Choosing moments to bound the energy of a seven-site cluster with 12 bonds in the Hubbard model

The seven sites have one orbital each, and the 12 bonds are 1–2–…–7, 1–5, 2–7, 3–6, 3–7, 4–6 and 4–7. The Hamiltonian is H = −t Σ hᵢⱼ + Σ εᵢnᵢ + U Σ nᵢ↑nᵢ↓, where hᵢⱼ = Σσ (c†ᵢσ cⱼσ + h.c.) hops along a bond. Here t = 1 and U = 12, so energies are in units of t. The site energy εᵢ is −2 on sites 2 and 5, and 0 elsewhere.

E₀ is the lowest energy of this finite lattice model with five electrons. Which of nine families of constraints raise a lower bound on it most cheaply?

Bounds are rounded outwards (lower ones down, upper ones up). Unless stated otherwise, gaps and percentages come from the printed numbers.

The one-electron levels are −4.177, −2.562, −1.678, 0.856, 1 (twice) and 1.562, so five free electrons leave an open shell, with one in the orbital at −1.678, at a total of −15.16. With the interaction, the best determinant found gives E₀ ≤ −8.332, and a Lanczos vector of spin 1/2 over 735 determinants gives E₀ ≤ −9.901. Their difference, 1.569, serves as the correlation energy.

A ground state chosen with total Sᶻ = ½ makes the matrix ⟨A†B⟩ positive semidefinite for A, B in any list of operators, and has ⟨A†(Σnᵢ − 5)⟩ = ⟨A†(Sᶻ − ½)⟩ = 0, so the least ⟨H⟩ under these conditions is a lower bound. The first list has 1, cᵢσ, nᵢ, nᵢ↑nᵢ↓, cᵢ↑cᵢ↓, the spins Sᵢ and their adjoints. Operators that lead to an impossible sector are set to annihilate the state. Averaging over the eight permutations of the sites that preserve H leaves 91 unknown moments, and the bound is −14.290. No state has the optimal moments found. They make site 2 empty, single and double with probabilities p₀ = 0.000, p₁ = 1.000 and p₂ = 0.000, for which Cauchy–Schwarz limits √(⟨h₁₂⟩² + ⟨h₂₃⟩² + ⟨h₂₇⟩²) to √(8p₁)(√p₀ + √p₂) = 0.00, yet they have √(0.762² + 1.040² + 1.040²) = 1.66.

At site 2 the equations of motion are
  [c₂↑, H] = −2c₂↑ − c₁↑ − c₃↑ − c₇↑ + 12n₂↓c₂↑,
  [n₂↓c₂↑, H] = 10n₂↓c₂↑ − (n₂↓c₁↑ − S⁻₂c₁↓ + c†₁↓c₂↑c₂↓) − (n₂↓c₃↑ − S⁻₂c₃↓ + c†₃↓c₂↑c₂↓) − (n₂↓c₇↑ − S⁻₂c₇↓ + c†₇↓c₂↑c₂↓).
They suggest some of these nine candidates, each taken together with adjoints, spin-rotated images and i ↔ j:
- Hubbard operators: nᵢ↓cᵢ↑ on the 7 sites
- bond hops: c†ᵢσ cⱼσ′ on the 12 bonds
- spin-dressed electrons: Sᶻᵢcⱼ↑ + S⁻ᵢcⱼ↓ on the 12 bonds
- pair-dressed holes: c†ⱼ↓cᵢ↑cᵢ↓ on the 12 bonds
- spin twists: Sᵢ×Sⱼ on the 12 bonds
- assisted hops: Σσ (nᵢ,−σ − ½)c†ᵢσ cⱼσ on the 12 bonds
- distant spin dressings: Sᶻᵢcₖ↑ + S⁻ᵢcₖ↓ on the 9 pairs i, k two bonds apart
- distant pair dressings: c†ₖ↓cᵢ↑cᵢ↓ on the 9 pairs i, k two bonds apart
- three-site density matrices: ρ ⪰ 0 on the 19 connected triples

Each round tries every candidate left. The table gives the share of the remaining gap that it closes, and in brackets the moments that it adds. Of those that close at least 2% and a third of the round's largest share, the best per added moment is kept. A row ends when its family is kept. We stop after six rounds. Figures for sets whose bounds aren't printed use unrounded values.

candidate | round 1 | round 2 | round 3 | round 4 | round 5 | round 6
Hubbard operators | 80% (36)
bond hops | 68% (211) | 8% (199) | 8% (158) | 7% (126) | 10% (79) | 20% (165)
spin-dressed electrons | <0.1% (165) | 58% (185)
pair-dressed holes | 46% (137) | 10% (171) | 16% (258) | 19% (319) | 21% (223) | 19% (223)
spin twists | 0% (38) | 0% (38) | 1% (31) | 0.1% (24) | 0.1% (10) | 1% (28)
assisted hops | 57% (195) | 4% (172) | 6% (160) | 6% (143) | 9% (62)
distant spin dressings | <0.1% (123) | 29% (145) | 37% (245)
distant pair dressings | 2% (101) | 4% (129) | 8% (226) | 9% (259) | 12% (226) | 12% (226)
three-site density matrices | 72% (654) | 50% (618) | 37% (509) | 40% (474)

round | added | moments | largest block | seconds for the kept set | E₀ ≥ | gap/correlation energy
1 | Hubbard operators | 127 | 8 | 0.04 | −10.784 | 56%
2 | spin-dressed electrons | 312 | 13 | 0.2 | −10.274 | 24%
3 | distant spin dressings | 557 | 18 | 0.7 | −10.135 | 15%
4 | three-site density matrices | 1031 | 18 | 1.8 | −10.042 | 9.0%
5 | assisted hops | 1093 | 22 | 2.6 | −10.029 | 8.2%
6 | bond hops | 1258 | 36 | 3.5 | −10.003 | 6.5%

The spin-dressed electrons work together with the Hubbard operators: they raise the bound by 0.002 in round 1, but by 0.510 in round 2. Once the Hubbard operators are in, the gain from three-site density matrices falls from 3.169 to 0.440. Leaving one family out of the final set multiplies its gap by 2.5 (Hubbard operators), 2.1 (spin-dressed electrons), 1.57 (distant spin dressings), 1.42 (three-site density matrices), 1.24 (assisted hops) and 1.25 (bond hops).

Here are some uncertified moments of the optima found, beside the symmetry-averaged trial state's. Spin correlations are left out where the energy needn't fix them yet.

moment | round 1 | round 2 | round 6 | trial state
⟨n₁⟩ | 0.827 | 0.903 | 0.890 | 0.889
⟨n₂⟩ | 0.899 | 0.922 | 0.924 | 0.915
⟨n₃⟩ | 0.594 | 0.563 | 0.566 | 0.570
⟨n₁↑n₁↓⟩ | 0.008 | 0.008 | 0.007 | 0.003
⟨n₂↑n₂↓⟩ | 0.017 | 0.024 | 0.023 | 0.022
⟨n₃↑n₃↓⟩ | 0.014 | 0.011 | 0.013 | 0.013
⟨h₁₂⟩ | 0.696 | 0.562 | 0.455 | 0.338
⟨h₂₃⟩ | 0.619 | 0.547 | 0.546 | 0.598
⟨h₃₄⟩ | 0.700 | 0.655 | 0.645 | 0.627
⟨h₃₇⟩ | 0.843 | 0.940 | 0.930 | 0.932
⟨S₁·S₂⟩ | – | −0.305 | −0.160 | −0.0005
⟨S₂·S₃⟩ | – | −0.116 | −0.120 | −0.143
⟨S₃·S₄⟩ | – | −0.075 | −0.075 | −0.067
⟨S₃·S₇⟩ | – | −0.164 | −0.162 | −0.174

With the multipliers checked in interval arithmetic, the families kept give −10.003 ≤ E₀ ≤ −9.901. For other values of U, here is the bracket with the first list and Hubbard operators, and the share of it that one more family closes.

U | −8 | −2 | 1 | 2 | 4 | 8 | 16
E₀ ≤ | −28.354 | −17.891 | −14.030 | −13.087 | −11.746 | −10.462 | −9.590
E₀ ≥ | −28.677 | −17.967 | −14.065 | −13.246 | −12.265 | −11.292 | −10.469
bond hops | 50% | 30% | 17% | 25% | 16% | 8% | 7%
spin-dressed electrons | 64% | 51% | 56% | 62% | 60% | 56% | 59%
pair-dressed holes | 67% | 47% | 34% | 31% | 19% | 12% | 9%
spin twists | 0% | 0% | 0% | 0% | 0% | 0% | 0%
assisted hops | 39% | 6% | 4% | 5% | 2% | 2% | 6%
distant spin dressings | 18% | 32% | 45% | 47% | 37% | 26% | 30%
distant pair dressings | 22% | 28% | 32% | 27% | 11% | 6% | 4%
three-site density matrices | 90% | 73% | 58% | 55% | 47% | 45% | 53%